Relaxation rate of the East model with a softened constraint

In equilibrium the sites of an infinite chain independently hold 0 or 1, with probabilities 1/9 and 8/9. Site i is redrawn at rate 1 if site i + 1 is 1, and at rate 1/4 otherwise. Bound the generator's gap Δ.

All bounds are rounded outwards (lower ones down, upper ones up). The percentage width comes from the printed bounds, as does the percentage after “at least”, which is rounded down.

Minus the generator is H = Σhᵢ, where hᵢ = g(1 − average over site i), and the rate g depends on the context, which is written with a dot for that site. Comparison with independent sites gives Δ ≥ 1/4.

On 2 free sites (in parentheses) between fixed ones, the nonzero blocks of H are
(00,01,10,11)0: [[16,−8,−8,0], [−1,33,0,−32], [−1,0,9,−8], [0,−4,−1,5]]/36, characteristic polynomial x(4x − 1)(48x² − 72x + 23), eigenvalues 0, 1/4, (9 − 2√3)/12, (9 + 2√3)/12
(00,01,10,11)1: [[40,−32,−8,0], [−4,36,0,−32], [−1,0,33,−32], [0,−4,−4,8]]/36, characteristic polynomial x(x − 1)(12x² − 27x + 14), eigenvalues 0, (27 − √57)/24, 1, (27 + √57)/24

On 3 free sites, the nonzero blocks of H are
(000,001,010,011,100,101,110,111)0: [[24,−8,−8,0,−8,0,0,0], [−1,41,0,−32,0,−8,0,0], [−1,0,41,−8,0,0,−32,0], [0,−4,−1,37,0,0,0,−32], [−1,0,0,0,17,−8,−8,0], [0,−1,0,0,−1,34,0,−32], [0,0,−4,0,−1,0,13,−8], [0,0,0,−4,0,−4,−1,9]]/36, characteristic polynomial x(4x − 1)(4x − 5)(48x² − 72x + 23)(288x³ − 864x² + 810x − 241), eigenvalues 0, 1/4, (9 − 2√3)/12, 0.659, 0.854, …
(000,001,010,011,100,101,110,111)1: [[48,−32,−8,0,−8,0,0,0], [−4,44,0,−32,0,−8,0,0], [−1,0,65,−32,0,0,−32,0], [0,−4,−4,40,0,0,0,−32], [−1,0,0,0,41,−32,−8,0], [0,−1,0,0,−4,37,0,−32], [0,0,−4,0,−1,0,37,−32], [0,0,0,−4,0,−4,−4,12]]/36, characteristic polynomial x(x − 1)(4x − 5)(12x² − 27x + 14)(144x³ − 648x² + 909x − 383), eigenvalues 0, 0.779, (27 − √57)/24, 1, 5/4, …

A short certificate, checked exactly, is M = {h₁,h₂} + ΣᵢΣ_P aᵢ(P) g(P) Pᵢ ≥ 0, where h = Σg(P) P, with one projector P for each context:
context | g | a₁, a₂ | g − Σa
·0 | 1/4 | −0.4, 0.06 | 0.59
·1 | 1 | 0.4, 0.01 | 0.59
The anticommutators have total weight 1 at distance 1, as in H², and farther terms commute and have products ≥ 0. So the translates of M add up to at most H² − 0.59H, and Δ ≥ 0.59.

Upper bounds. A test function Σₓe^(ikx)uₓ gives Δ ≤ f/S, its Dirichlet form over its variance, per site. Below, [w] is 1 where the string w occurs and 0 elsewhere. For u = [10] at k = π, f sums probability × rate × |change|² over one direction of each move that contributes: 0(1→0)0 8/729 × 1/36 × 1; 1(1→0)0 64/729 × 1/36 × 4; 1(1→0)1 512/729 × 1/9 × 1. S is the Fourier sum of the covariances at all distances, and both come from unrounded values. The best few distinct bounds from each length of string, with k the best multiple of π/2 or π/3 for each u:
u | mean | covariance at distance 0, 1, … | k | S | f | Δ ≤
[0] | 1/9 | 8/81 | 0 | 8/81 | 22/243 | 11/12
[00] | 1/81 | 80/6561, 8/6561 | 0 | 32/2187 | 88/6561 | 11/12
[10] | 8/81 | 584/6561, −64/6561 | π | 712/6561 | 578/6561 | 289/356
[101] | 64/729 | 0.0801, −0.00771, 0.000963 | π | 0.0974 | 0.0899 | 0.923
[110] | 64/729 | 0.0801, −0.00771, −0.00771 | π | 42560/531441 | 38608/531441 | 127/140
[1110] | 512/6561 | 0.0719, −0.00609, −0.00609, −0.00609 | π | 0.0841 | 0.0854 | 1.02
[10111] | 0.0694 | 0.0646, −0.00481, −0.00481, −0.00481, … | π | 0.0754 | 0.0850 | 1.13
[111111] | 0.493 | 0.250, 0.195, 0.146, 0.103, … | 0 | 1.33 | 1.59 | 1.20
Optimizing u on 2, 3, 7, 9 sites (2, 4, 64, 256 parameters, 0.3 s) gives Δ ≤ 0.795, 0.7774, 0.775717, 0.775717.

Lower bounds. Let εₘ be the least nonzero level of m consecutive terms with the worst fixed boundary. Terms more than 1 apart commute, so their products are ≥ 0, and ‖h‖ ≤ 1. Squaring the block and adding its translates, as Knabe did, then gives Δ ≥ (mεₘ − 1)/(m − 1). Gosset and Mozgunov's weights j(m + 1 − j) on the terms give (275/288)(ε₉ − 3/55) at m = 9. More flexibly, a semidefinite program makes Σᵢⱼhᵢhⱼ/(m − |i − j|) − γΣhᵢ/m + Y⊗1 − 1⊗Y ≥ 0 on the block, where Y acts on the excited states of m − 1 terms, within each class of strings that they connect. Over all translates Y cancels and only distant products are missing, so H² ≥ γH and Δ ≥ γ.
m | largest matrix | εₘ ≥ | that boundary | Knabe | Gosset–Mozgunov | unknowns in Y | γ | seconds
2 | 4 | 1/4 | …0 | none | none | 2 | 0.608 | <0.01
3 | 8 | 1/4 | …0 | none | none | 12 | 0.7718 | 0.01
4 | 16 | 1/4 | …0 | none | 5/84 | 56 | 0.77557 | 0.01
5 | 32 | 1/4 | …0 | 1/16 | 0.117 | 240 | 0.775712 | 0.04
6 | 64 | 1/4 | …0 | 1/10 | 4/27 | – | not run | <0.01
7 | 128 | 0.249999 | …0 | 0.124 | 0.166 | – | not run | 0.01
8 | 256 | 0.249999 | …0 | 0.142 | 0.178 | – | not run | 0.06
9 | 512 | 0.249999 | …0 | 0.156 | 0.186 | – | not run | 0.3

What mattered at m = 5. Each version of that inequality is limited by a worst block state (uncertified), whose products at distance 0, 1, … add up to about the best γ, in units of its energy. With Y = 0 it has ≈0, ≈0, ≈0, ≈0, 100% of its energy on successive terms, whereas Y forces equal shares.
version | % of its energy in the leading contexts | products by distance | γ
Y = 0 | ·0: 100 | 0.250, ≈0, ≈0, ≈0, ≈0 | 0.249
no products beyond distance 1 | ·0: 87, ·1: 13 | 0.348, 0.281 | 0.629
full | ·1: 77, ·0: 23 | 0.824, −0.068, 0.018, 0.001, ≈0 | 0.775712

So 0.775712 ≤ Δ ≤ 0.775717, a width of under 0.001% of the upper bound. The level ε₉ ≤ 0.250001, with ≈0, ≈0, ≈0, ≈0, ≈0, ≈0, ≈0, ≈0, 100% of its energy on successive terms, lies at least 67% below Δ: the ends put it inside the bulk gap.